Anticommutation bounds for Ising bonds with mixed axes in a field on a 9-site fragment of the simple cubic lattice

With Pauli matrices X, Y, Z on 9 sites, H is the sum of
−2XᵢXⱼ on i–j = 4–6, 4–8, 5–6, 5–9, 7–8, 7–9
−ZᵢZⱼ on i–j = 3–4, 3–5, 3–7
−3YᵢYⱼ on i–j = 1–3, 2–3
−Zᵢ on every site
Bound its lowest eigenvalue E₀.

Bounds, including those on the stars' eigenvalues, are rounded outwards (lower ones down, upper ones up). Percentages come from the printed bounds.

The 20 terms alone give E₀ ≥ −6×2 − 12×1 − 2×3 = −30. If strings P anticommute in pairs, (Σ cP)² = Σ c². Split H into such groups, and add up their minima:
  −2X₄X₆ − Z₄ ≥ −√5
  −2X₄X₈ − Z₃Z₄ ≥ −√5
  −2X₅X₆ − Z₅ ≥ −√5
  −2X₅X₉ − Z₃Z₅ ≥ −√5
  −2X₇X₈ − Z₃Z₇ ≥ −√5
  −2X₇X₉ − Z₉ ≥ −√5
  −3Y₁Y₃ − Z₁ ≥ −√10
  −3Y₂Y₃ − Z₂ ≥ −√10
  the 4 terms left, one by one, ≥ −4
So E₀ ≥ −6×√5 − 2×√10 − 4×1 ≥ −23.741.

Halving some terms between two groups does better:
  −2X₄X₆ − Z₃Z₄ ≥ −√5
  −2X₄X₈ − Z₄ ≥ −√5
  −2X₅X₆ − Z₆ ≥ −√5
  −X₅X₉ − Z₅ ≥ −√2
  −X₅X₉ − Z₉ ≥ −√2
  −X₇X₈ − Z₃Z₇ ≥ −√2
  −X₇X₈ − Z₈ ≥ −√2
  −2X₇X₉ − Z₇ ≥ −√5
  −Z₃Z₅ − 1.5Y₁Y₃ ≥ −√3.25
  −1.5Y₁Y₃ − Z₁ ≥ −√3.25
  −1.5Y₂Y₃ − Z₂ ≥ −√3.25
  −1.5Y₂Y₃ − Z₃ ≥ −√3.25
So E₀ ≥ −4×√5 − 4×√2 − 4×√3.25 ≥ −21.813.

Or split H into stars, each with the field on a site and half of each of its bonds. Their lowest eigenvalues are at least −1.803 for {1,2}, −3.906 for {3}, −2.501 for {4,5,7} and −2.237 for {6,8,9}, so E₀ ≥ −21.726.

From above, take a stabilizer state with X₄X₆ = X₄X₈ = X₅X₆ = X₅X₉ = X₇X₈ = Y₁Y₃ = Y₂Y₃ = +1. Then X₇X₉ = X₄X₆·X₄X₈·X₅X₆·X₅X₉·X₇X₈ = +1. The other 12 terms average 0, as each anticommutes with one of these (Z₃Z₄ with X₄X₆, Z₃Z₅ with X₅X₆, Z₃Z₇ with X₇X₈, Z₁ with Y₁Y₃, Z₂ with Y₂Y₃, Z₃ with Y₁Y₃, Z₄ with X₄X₆, Z₅ with X₅X₆, …). So E₀ ≤ −2×3 − 6×2 = −18.

Diagonalization certifies −19.74168 ≤ E₀ ≤ −19.74167. Relative to that upper bound, the groups are 10% off, the stars 10% and the stabilizer state 8.8%. A moment bound minimizes ⟨H⟩ requiring only ⟨O†O⟩ ≥ 0, for O in the span of 1 and:
  the 27 single Paulis (26 moments after symmetry): E₀ ≥ −22.573, 14% off
  the 20 terms, knowing only which anticommute (Lovász): E₀ ≥ −21.634, 9.6% off
  the terms, with their true products (37 moments): E₀ ≥ −21.146, 7.1% off
  + all strings on a site or bond (134 moments): E₀ ≥ −19.779, 0.19% off
  + products of touching terms (184 moments, 0.2 s): E₀ ≥ −19.756, 0.073% off
  + products of any two terms (439 moments, 2 s): E₀ ≥ −19.74169, <0.001% off

Uncertified means of each type of term:
term | Lovász | last relaxation | a ground state
XX | 0.832 | 0.890 | 0.890
ZZ | 0.555 | 0.235 | 0.235
YY | 0.832 | 0.822 | 0.822
Z | 0.555 | 0.381 | 0.381